Hydrogen at the focus of a hard spheroid

Let r₁ and r₂ be the distances from z = −1.5 and z = 1.5 on the axis. An electron is kept to r₁ + r₂ < 3.75, with ψ = 0 on the boundary and H = −½∇² − 1/r₂, in atomic units. Enclose E, the lowest level with L_z = 0, in the 3D continuum.

Bounds are rounded outwards (lower ones down, upper ones up), as are the least and greatest ratios before they are added. Gaps come from the printed numbers.

Removing the wall gives E ≥ −1/2. The ball of radius 0.375 about the nucleus fits inside, so a local-energy bound in it gives E ≤ 28.48. The ball of radius 3.375 contains the cavity, so a local-energy bound in it gives E ≥ −0.4570.

With ξ, η = (r₁ ± r₂)/3 and ψ = f(ξ)g(η), 2r₁r₂(H − ε)ψ/ψ = α(ξ) + β(η), where
  αf = (1 − ξ²)f″ − 2ξf′ − (4.5εξ² + 3ξ)f,
  βg = (η² − 1)g″ + 2ηg′ + (4.5εη² − 3η)g.
For positive f and g that vanish at the wall, min α + min β ≥ 0 proves E ≥ ε, and max α + max β ≤ 0 proves E ≤ ε, since (H − ε)ψ/ψ then has one sign (Barta). Put ξ = 1 + 0.25t in f and η = 1 − 2t in g, with derivatives in t from now on. When a quotient's numerator and denominator are expanded in t^j(1 − t)^(n − j), it is a weighted mean of the ratios of their coefficients.

At ε = 2:
  αf = −(8t + t²)f″ − (8 + 2t)f′ − (12 + 5.25t + 0.5625t²)f, and a finite α needs f″(1) = −(10/9)f′(1),
  f = (1 − t)(14 − 5t) = 14 − 19t + 5t²,
  α = (−16 + 16.5t + 18.375t² + 2.8125t³)/(14 − 5t),
  with ratios −16/14 ≈ −1.143, −31.5/37 ≈ −0.851, 3.375/32 ≈ 0.105, 21.6875/9 ≈ 2.410.
  βg = −(t − t²)g″ − (1 − 2t)g′ + (6 − 30t + 36t²)g,
  g = 4 + 18t − 2t² − 63t³ + 45t⁴ + 9t⁵ − 10t⁶,
  β = (6 + 32t + 147t² − 1146t³ + 2763t⁴ − 2934t⁵ + 870t⁶ + 624t⁷ − 360t⁸)/(4 + 18t − 2t² − 63t³ + 45t⁴ + 9t⁵ − 10t⁶),
  with ratios 6/4 ≈ 1.500, 80/50 ≈ 1.600, 539/236 ≈ 2.284, 744/527 ≈ 1.412, 778/610 ≈ 1.275, 1054/373 ≈ 2.826, 231/117 ≈ 1.974, 38/18 ≈ 2.111, 2/1 ≈ 2.000.
Since −1.15 + 1.27 > 0, E ≥ 2.

At ε = 2.5:
  64αf = −(512t + 64t²)f″ − (512 + 128t)f′ − (912 + 408t + 45t²)f,
  f = (1 − t)(43 − 17t + t²) = 43 − 60t + 18t² − t³,
  α = (−8496 − 504t + 3321t² + 357t³ − 45t⁴)/[64(43 − 17t + t²)],
  with ratios −8496/2752 ≈ −3.087, −34488/9920 ≈ −3.477, −49167/13312 ≈ −3.693, −28497/7872 ≈ −3.620, −5367/1728 ≈ −3.106.
  βg = −(t − t²)g″ − (1 − 2t)g′ + (8.25 − 39t + 45t²)g,
  g = 4 + 24t + 7t² − 87t³ + 12t⁴ + 93t⁵ − 62t⁶ + 10t⁷,
  β = (9 + 62t + 126.75t² − 1146.75t³ + 1722t⁴ + 1406.25t⁵ − 6692.5t⁶ + 7245.5t⁷ − 3180t⁸ + 450t⁹)/(4 + 24t + 7t² − 87t³ + 12t⁴ + 93t⁵ − 62t⁶ + 10t⁷),
  with ratios 9/4 ≈ 2.250, 143/60 ≈ 2.383, 946.75/343 ≈ 2.760, 2232.5/970 ≈ 2.302, 2109.25/1485 ≈ 1.420, 2725.25/1277 ≈ 2.134, 1881.75/615 ≈ 3.060, 346/160 ≈ 2.163, 52.25/21 ≈ 2.488, 2.25/1 ≈ 2.250.
Since −3.08 + 3.06 < 0, E ≤ 2.5.

Polynomials fitted to flatten α and β do better, and are checked exactly. Numerical solutions guide the fits and each ε. The ranges are taken at ε ≈ E, and gaps are relative to the rise 2.74 above the free level.
degree | range of α | range of β | lower | upper | relative gap | seconds
2 | 2.9 | 6.2 | 1.5 | 4.8 | 1.2 | 0.1
3 | 0.36 | 2.3 | 1.9 | 3.2 | 0.47 | 0.2
4 | 0.019 | 1.2 | 2.11 | 2.45 | 0.12 | 0.1
6 | 3.0e-5 | 0.10 | 2.232 | 2.257 | 0.0091 | 0.2
8 | 2.3e-8 | 0.0045 | 2.2432 | 2.2444 | 4.4e-4 | 0.2
11 | 5.7e-14 | 9.1e-6 | 2.2437723 | 2.2437747 | 8.8e-7 | 0.2
15 | 8.7e-15 | 1.3e-9 | 2.24377349828 | 2.24377349861 | 1.2e-10 | 0.3
α and β approach the separation constants −2.032 and 2.032 (uncertified).

Scaling the wall and both foci together:
focus's z | lower | upper
1.05 | 5.10672 | 5.10673
1.35 | 2.87964 | 2.87965
1.5 | 2.24377 | 2.24378
2.1 | 0.94585 | 0.94586